Classical spins with off-diagonal and compass terms on the fcc lattice, with J₁, Γ₁ and K₂

The infinite fcc lattice consists of the integer points (x, y, z) with x + y + z even, with metric R² = x² + y² + z². Each site has a classical unit vector S in three dimensions, and each pair of class 1 has the energy J₁ S·S′ − Γ₁ n_αn_β(S_αS′_β + S_βS′_α) and each pair of class 2 has the energy K₂(n·S)(n·S′). For the separation (x, y, z) from S to S′, n is the shortest integer vector along it, and α, β are the axes on which n is not zero.

class | R² | example | pairs per site
1 | 2 | (0,0,0) to (1,1,0) | 6
2 | 4 | (0,0,0) to (2,0,0) | 3

Bound the ground-state energy per site, E₀, for (J₁, Γ₁, K₂) = (−1, −2, −1), (4, 1, 3), (−3, 4, 3) and (−2, −3, 1).

Decimal bounds are rounded outwards (lower ones down, upper ones up). Gaps come from the printed bounds.

The Luttinger–Tisza method relaxes |S| = 1 on every site to ⟨|S|²⟩ = 1 on average. The energy is then a quadratic form in Fourier modes, so E₀ ≥ min λ(k), where λ is the lowest eigenvalue of Λ = ½ Σ M e^(ik·r), summed over the separations r, with M the matrix of a bond S·MS′. Here k·r = ux + vy + wz. The nonzero upper entries are
Λ(x,x) = 2J₁(cos u cos v + cos u cos w + cos v cos w) + K₂ cos 2u
Λ(x,y) = 2Γ₁ sin u sin v
Λ(x,z) = 2Γ₁ sin u sin w
Λ(y,y) = 2J₁(cos u cos v + cos u cos w + cos v cos w) + K₂ cos 2v
Λ(y,z) = 2Γ₁ sin v sin w
Λ(z,z) = 2J₁(cos u cos v + cos u cos w + cos v cos w) + K₂ cos 2w

Symmetric points of the zone, with some exact eigenvalues, are:
k₁ = (0°, 0°, 0°): 6J₁ + K₂ (×3)
k₂ = (180°, 0°, 0°): K₂ − 2J₁ (×3)
k₃ = (180°, 90°, 0°): −2J₁ − K₂, K₂ − 2J₁ (×2)
k₄ = (90°, 90°, 90°): −2Γ₁ − K₂ (×2), 4Γ₁ − K₂

For (−1, −2, −1), the largest singular value of M is 3 in class 1 and 1 in class 2, so term by term E₀ ≥ −6·3 − 3·1 = −21.
In floating point, λ = −7, 1, 1, −7 at the symmetric points. The least found is −7, at k₁ and k₄. A grid of N steps along each reciprocal period misses at most B(2π/N)²/8, where B sums bounds on Λ's second derivatives in those phases. With B = 24, the grids N = 8, 64, 1024 (refined only where needed, in interval arithmetic) each have the least λ = −7, and so prove E₀ ≥ −8.9, −7.029, −7.0002, in 10 s.
Parallel spins along (0,0,−1) have energies per site, coupling by coupling, of (−6, 0, −1) and E = −7. So −7.0002 ≤ E₀ ≤ −7. Relative to the size of the upper bound, the gaps were 200% (terms) and 0.0029% (Luttinger–Tisza, all from the grid and rounding).

For (4, 1, 3), the largest singular value of M is 5 in class 1 and 3 in class 2, so term by term E₀ ≥ −6·5 − 3·3 = −39.
Here λ = 27, −5, −11, −5 at the symmetric points. The least found is −11, at k₃. With B = 51, the grids N = 8, 64, 8192 each have the least λ = −11, and so prove E₀ ≥ −15.0, −11.062, −11.0001, in 0.5 s.
Collinear spins with periods (2,0,0), (0,2,0), (1,1,2), pointing along [0,0,−1] at (0,0,0), (0,1,1); [0,0,1] at (1,1,0), (1,0,1), have energies (−8, 0, −3) and E = −11. So −11.0001 ≤ E₀ ≤ −11. The gaps were 255% (terms) and 0.00091% (Luttinger–Tisza, all from the grid and rounding).

For (−3, 4, 3), the largest singular value of M is 7 in class 1 and 3 in class 2, so term by term E₀ ≥ −6·7 − 3·3 = −51.
Here λ = −15, 9, 3, −11 at the symmetric points. The least found is −31/2, at k = (41.4°, 41.4°, 0°). With B = 60, the grids N = 8, 64, 8192 have the least λ = −15.4853, −15.4958, −15.5000, and so prove E₀ ≥ −20.2, −15.569, −15.5001, in 1 s. The eigenvector there is linearly polarized.
Coplanar spins, optimized in the 8-site cell with periods (1,0,1), (0,2,0), (4,0,−4) (directions not listed), have energies (−17.32063, −0.40247, 2.69815) and E ≤ −15.0249. So −15.5001 ≤ E₀ ≤ −15.0249. The gaps were 239% (terms) and 3.2% (Luttinger–Tisza).

For (−2, −3, 1), the largest singular value of M is 5 in class 1 and 1 in class 2, so term by term E₀ ≥ −6·5 − 3·1 = −33.
Here λ = −11, 5, 3, −13 at the symmetric points. The least found is −13, at k₄. With B = 39, the grids N = 8, 64, 8192 each have the least λ = −13, and so prove E₀ ≥ −16.1, −13.047, −13.0001, in 0.5 s.
Collinear spins with periods (1,0,1), (0,1,1), (1,1,−2), pointing along [−1,−1,1] at (0,0,0); [1,1,−1] at (2,0,0), have energies (0, −12, −1) and E = −13. So −13.0001 ≤ E₀ ≤ −13. The gaps were 154% (terms) and 0.00077% (Luttinger–Tisza, all from the grid and rounding).